A bulk donor with Rashba coupling, in an in-plane Zeeman field

In effective atomic units, H = ½p² + (σ_xp_y − σ_yp_x) − 0.2σ_x − 1/r, with Pauli matrices σ. Enclose E, the lowest level with even parity under x → −x combined with σ_x and odd parity in z, in the 3D continuum.

Bounds are rounded outwards (lower ones down, upper ones up). Gaps and percentages come from the printed numbers.

Without the attraction, H₀ has the lowest band ½p² − √((p_y − 0.2)² + p_x²). At its minimum the spin lies along the field, and the energy is E₀ = −1²/2 − 0.2 = −0.7. Below, a label (m, spin) stands for its normalized projection on the mirror sector.

Absorbing the coupling into a matrix gauge field costs at most (1 + 1)/2, so the diamagnetic inequality in z > 0 gives E ≥ −0.125 − 1 − 0.2 = −1.325. Giving 0.165p² to the attraction puts its lowest level in this sector, n = 2, at −0.125/0.33. Then the band of H₀ − 0.165p² starts at −1²/1.34 − 0.2 = −317/335. Together, E ≥ −1.3251. From above, the trial function r e^(−λr) with nℓ, m, spin = 2p, 0, ↑ has ⟨H⟩ = 0.5λ² − 0.5λ − 0.2, and λ = 0.5 gives E ≤ −0.325.

To prove E ≥ ε, show that H − ε has no negative eigenvalue. For a share t of the kinetic energy, write H − ε = [t(p² + λ²)/2 − 1/r] + W. The bracket is diagonal in the Sturmians, which are Coulomb functions with the common exponent λ and ⟨1/r⟩ = 1. Its entries are tλn − 1, with n = radial nodes + ℓ + 1, so only the first few are negative. If W ≥ 0, then W ≥ WP(PWP)⁻¹PW for any projector P (Aronszajn), and with P on a few Sturmians that leaves a finite matrix. For one function φ, with w = ⟨s, Wφ⟩ on each Sturmian s, the determinant changes sign, so that one negative eigenvalue is lifted, if ⟨φ, Wφ⟩ + Σw²/(tλn − 1) < 0. Sturmians left out of a table have w = 0.

Take t = 0.3, λ = 1.3 and ε = −1.17. Then the band of H₀ − 0.15p² starts at −1²/1.4 − 0.2 = −32/35. That is at least ε + tλ²/2 = −0.9165, so W ≥ 0. For the single Sturmian φ with nℓ, m, spin = 2p, 0, ↑,
  Wφ = [1.82/r + 0.325 + (σ_xp_y − σ_yp_x) − 0.2σ_x]φ.
The table has each operator's element between s and φ at λ = 1. By scaling, w is their sum with the weights 0.325/1.3 = 0.25, 1 and −0.2/1.3 ≈ −0.15385, plus 1.82 for s = φ.
s (nℓ, m, spin) | overlap | σ_xp_y − σ_yp_x | σ_x | w | tλn − 1 | w²/(tλn − 1)
2p, 0, ↑ | 2 | 0 | 2 | 2.012 | −0.22 | −18.40
3p, 0, ↑ | −1 | 0 | −1 | −0.09615 | 0.17 | 0.05438
3d, 1, ↓ | 0 | −√2 | 0 | −1.414 | 0.17 | 11.76
The last column and ⟨φ, Wφ⟩ = 2.012 add up to −4.6 < 0. That lifts the bracket's only negative entry, so E ≥ −1.17.

Now P takes all Sturmians with n ≤ N. The upper bound is Rayleigh–Ritz's in the same shells, with its own λ, and both are checked in interval arithmetic.
N | functions | λ | t | lower | upper | gap/binding | seconds, given λ
2 | 1 | 1.4 | 0.27 | −1.18 | −0.32 | 5.3 | 0.009
3 | 4 | 1.3 | 0.23 | −1.05 | −0.64 | 2.5 | 0.009
4 | 10 | 1.3 | 0.19 | −0.98 | −0.75 | 1.4 | 0.01
6 | 35 | 1.3 | 0.144 | −0.910 | −0.834 | 0.47 | 0.02
8 | 84 | 1.3 | 0.124 | −0.877 | −0.8550 | 0.14 | 0.03
11 | 220 | 1.3 | 0.115 | −0.8633 | −0.86119 | 0.013 | 0.1
15 | 560 | 1.3 | 0.114 | −0.861980 | −0.861913 | 4.1e-4 | 1
λ and t are only roughly tuned in each row, so a row can do worse than an earlier bound. The binding energy obeys 0.161913 ≤ E₀ − E ≤ 0.161980, and relative gaps use its lower end. The earlier lower bounds fall short of the best upper one by 286% (diamagnetic inequality), 286% (shared kinetic energy) and 190% (one-function projection).

Perturbation theory from −1/8 adds −0.2 at first order, and −1 (ℓ = 2) at second order. Its total, −1.325, is below the best lower bound by 286% of the binding energy.

Keeping only the lowest angular momenta, at N = 11 and the same λ, with t searched afresh:
max ℓ | its weight in ψ at N = 15 (uncertified) | lower | upper
1 | 0.1561 | −1.17 | −0.32
2 | 0.2658 | −1.05 | −0.65
3 | 0.2332 | −0.98 | −0.763
4 | 0.1589 | −0.937 | −0.816
5 | 0.0926 | −0.905 | −0.839

The best Ritz function's moments (uncertified), with the first trial's in brackets, are ⟨1/r⟩ ≈ 0.319 (0.250), ⟨r⟩ ≈ 3.93 (5.00), ⟨σ_xp_y − σ_yp_x⟩ ≈ −1.03 (0) and ⟨σ_x⟩ ≈ 0.931 (1.00).

Other levels, bounded the same way:
sector | level | lower | upper | level − E ≥ | ≤
even mirror parity, even in z | 1 | −1.36855 | −1.36850 | −0.50664 | −0.50652
odd mirror parity, even in z | 1 | −1.13779 | −1.13778 | −0.27588 | −0.27580

Varying the Zeeman field:
Zeeman field | E₀ | binding at least | at most
0 | −0.5 | 0.19453 | 0.19466
0.1 | −0.6 | 0.17108 | 0.17134
0.2 | −0.7 | 0.16191 | 0.16198
0.4 | −0.9 | 0.15214 | 0.15267
0.8 | −1.3 | 0.14323 | 0.14408